Two bosons in a box with a barrier, in one dimension

Two bosons (ħ = m = 1) move in the continuum between hard walls at x = ±6, in the potential v(x) = 4χ[−0.25, 0.25], where χ is 1 on its interval and 0 elsewhere. They have the Gaussian repulsion w(r) = 0.5 exp(−4r²). E is the lowest level, and E′ the second level.

Bounds, including those on one-particle levels and Onsager's cost, are rounded outwards (lower ones down, upper ones up). Tabulated gaps come from the printed numbers.

The lowest one-particle levels are:
orbital | free wavenumber | energy to first order in v | certified at least
1 | (1/12)π | 0.0343 + 0.3329 | 0.1231
2 | (1/6)π | 0.1371 + 0.0019 | 0.1386
3 | (1/4)π | 0.3084 + 0.3291 | 0.4928
Dropping w gives E ≥ 2 × 0.1231 = 0.2462.

Onsager: w is positive definite, so the two particles with countercharges 0.3 and 0.3 at −3 and 3 have energy ≥ 0, self-terms included. In place of their repulsion, v gains 0.3w(|x + 3|) + 0.3w(|x − 3|), at a cost of ½(2 + 0.3² + 0.3²)w(0) + 0.09w(6) ≤ 0.546. The new levels give E ≥ 2 × 0.161 − 0.546 = −0.224, worse than dropping w.

A preliminary trial state gives E ≤ 0.26. Bazley's inequality w ≥ P[P(w + c)⁻¹P]⁻¹P − c holds for any projection P and shift c > 0. If P keeps the orbital products with energy under the cutoff 0.26 + c, all others stay at or above 0.26, and a finite matrix gives the bound. For the orbitals (1,1) alone, ⟨w⟩ ≈ 0.051 would become 1/3.057 − 0.3 ≈ 0.027 at c = 0.3. The cutoff 0.56 keeps (1,1), (1,2) and (2,2), where 1/(w + 0.3) ≈ [[3.057, 0, −0.282], [0, 2.768, 0], [−0.282, 0, 3.041]]. From unrounded entries and orbital energies, H becomes [[0.276, 0, 0.031], [0, 0.323, 0], [0.031, 0, 0.309]], which gives 0.257. The best trial state's main configurations in the first eight orbitals have these uncertified weights.
orbitals | energy | in that matrix's lowest state | in the best trial state
(1,1) | 2 × 0.1231 = 0.2462 | 0.7357 | 0.6686
(2,2) | 2 × 0.1386 = 0.2772 | 0.2643 | 0.3310
all others | – | under 0.0005 | 0.0004

Rayleigh–Ritz gives upper bounds, and gaps are relative to w's effect, 0.0130.
c | cutoff | states | lower | upper | gap | time
0.3 | 0.56 | 3 | 0.2579 | 0.2596 | 13% | 0.098 s
1 | 1.26 | 12 | 0.25889 | 0.25933 | 3.4% | 90 ms
3 | 3.26 | 33 | 0.25913 | 0.25926 | 1.0% | 90 ms
10 | 10.26 | 112 | 0.259179 | 0.259215 | 0.28% | 0.15 s
30 | 30.26 | 340 | 0.259181 | 0.259210 | 0.22% | 0.50 s
At the fixed cutoff 10.26, c = 0.5 gives 0.259066, c = 5 gives 0.259172, c = 10 gives 0.259179 and c = 11 gives only the omitted states' 10.26 − 11 = −0.74. Altogether 0.259181 ≤ E ≤ 0.259210. Even without w, the enclosures of the orbital energies would leave a gap of 3.7×10⁻⁵.

The same method encloses the other states.
state | bound without w | main orbitals and weight | lower | upper | minus E
second level | 0.2617 | (1,2), 99% | 0.354661 | 0.354696 | [0.095451, 0.095515]
third level | 0.2772 | (2,2), 66% | 0.358070 | 0.358099 | [0.098860, 0.098918]

Other repulsions give:
w | E | E′ − E
0.05 exp(−4r²) | [0.25052, 0.25057] | [0.02162, 0.02171]
0.125 exp(−4r²) | [0.25428, 0.25432] | [0.03298, 0.03306]
0.25 exp(−4r²) | [0.25714, 0.25718] | [0.05406, 0.05414]
0.75 exp(−4r²) | [0.25998, 0.26002] | [0.13251, 0.13260]